The mixture A₃B₃C in a two-dimensional trap, with Gaussian forces

Three bosons A of mass 4, three bosons B of mass 3 and one particle C of mass 4 move in ℝ², each with p²/2m + ½mx² (ħ = ω = 1). A pair at distance r has V = −0.4 exp(−r²) for AA, V = 0.2 exp(−r²) for AB, V = −0.2 exp(−r²) for AC, V = 0.2 exp(−r²) for BB and V = 0.4 exp(−r²) for BC. E is the ground-state energy.

Bounds, including those on the pairs' levels, are rounded outwards (lower ones down, upper ones up). The gap and percentages come from the printed numbers.

The total mass is 12 + 9 + 4 = 25. Post's identity makes H − 1 a sum of pair terms ½wp² + ½kr² + V, with k = mm′/25 and w = (m + m′)²/(25mm′). Bazley's projection certifies their levels.
pair | number | k | w | √(wk) | first order | level ≥
AA | 3 | 16/25 | 4/25 | 0.3200 | 0.3200 − 0.2667 | 0.0418
AB | 9 | 12/25 | 49/300 | 0.2800 | 0.2800 + 0.1263 | 0.4018
AC | 3 | 16/25 | 4/25 | 0.3200 | 0.3200 − 0.1333 | 0.1835
BB | 3 | 9/25 | 4/25 | 0.2400 | 0.2400 + 0.1200 | 0.3543
BC | 3 | 12/25 | 49/300 | 0.2800 | 0.2800 + 0.2526 | 0.5135
So E ≥ 1 + 3 × 0.0418 + 9 × 0.4018 + 3 × 0.1835 + 3 × 0.3543 + 3 × 0.5135 = 7.8955.

The internal kinetic energy of A₃ and B₃ can be reshared, since any normalized mix of pᵢ − P/N, pⱼ − P′/N′ and two species' relative momentum is conjugate to r, with P and P′ their total momenta. A share s from N bosons of total mass M gives like pairs w = 4s/M, and n unlike pairs √w = Σ√(s(N − 1)²/Mn) + √((M + M′)²/25MM′n). A gives 0.62 (was 12/25) to AA, 0.21 (was 9/25) to AB and 0.17 (was 4/25) to AC; B gives 0.51 (was 12/25) to AB, 0.37 (was 9/25) to BB and 0.12 (was 4/25) to BC (0.73 s to optimize).
pair | w, rounded down | √(wk) | first order | level ≥
AA | 0.62 × 1/3 ≥ 0.20666 | 0.3637 | 0.3637 − 0.2551 | 0.0973
AB | [√(0.21 × 1/27) + √(0.51 × 4/81) + √(49/2700)]² ≥ 0.14562 | 0.2644 | 0.2644 + 0.1290 | 0.3887
AC | [√(0.17 × 1/9) + √(16/225)]² ≥ 0.16329 | 0.3233 | 0.3233 − 0.1329 | 0.1873
BB | 0.37 × 4/9 ≥ 0.16444 | 0.2433 | 0.2433 + 0.1193 | 0.3570
BC | [√(0.12 × 4/27) + √(169/2700)]² ≥ 0.14708 | 0.2657 | 0.2657 + 0.2575 | 0.5035
Now E ≥ 1 + 3 × 0.0973 + 9 × 0.3887 + 3 × 0.1873 + 3 × 0.3570 + 3 × 0.5035 = 7.9336.

From above take exp(−½Σar²), with a = 0.83 for AA, 0.4 for AB, 0.74 for AC, 0.3 for BB and 0.33 for BC. A pair has ⟨r²⟩ = R and ⟨exp(−r²)⟩ = (1 + R)^(−1), where R is its resistance in a network of conductances a. Modes within A have stiffness 3 × 0.83 + 3 × 0.4 + 1 × 0.74 = 4.43 and within B have stiffness 3 × 0.4 + 3 × 0.3 + 1 × 0.33 = 2.43. Energies are rounded up.
pair | R | (1/2)a(1/m + 1/m′) | (1/2)kR | ⟨V⟩ | all such pairs
AA | 2/4.43 ≈ 0.451467 | 0.20750 | 0.14447 | −0.27558 | 0.22917
AB | (2/3)/4.43 + (2/3)/2.43 + 1/4.2847 ≈ 0.65823 | 0.11667 | 0.15798 | 0.12062 | 3.55743
AC | (2/3)/4.43 + 1/2.9965 ≈ 0.4842 | 0.18500 | 0.15495 | −0.13475 | 0.61560
BB | 2/2.43 ≈ 0.82305 | 0.10000 | 0.14815 | 0.10971 | 1.07358
BC | (2/3)/2.43 + 1/2.363196 ≈ 0.697504 | 0.09625 | 0.16741 | 0.23565 | 1.49793
With the centre of mass, E ≤ 7.9738.

So 7.9336 ≤ E ≤ 7.9738. The gap 0.0402 is 1.2% of the trial state's Σ|⟨V⟩| = 3.35, and resharing closed 49% of Post's. Gaussians of the unrounded widths overshoot the reshared levels by totals of 0.0014 for AA, 0.0046 for AB, 0.0045 for AC, 0.0023 for BB and 0.0150 for BC, leaving 0.0124 for the trial state's extra kinetic energy and rounding. Repulsion wins, as E is above the free 7.

Changing only AB gives:
V for AB | A's share to AB | Post | reshared | upper
−0.2 exp(−r²) | 0.33 | 5.627 | 5.672 | 5.722
0.1 exp(−r²) | 0.24 | 7.357 | 7.387 | 7.427
0.4 exp(−r²) | 0.15 | 8.900 | 8.971 | 9.033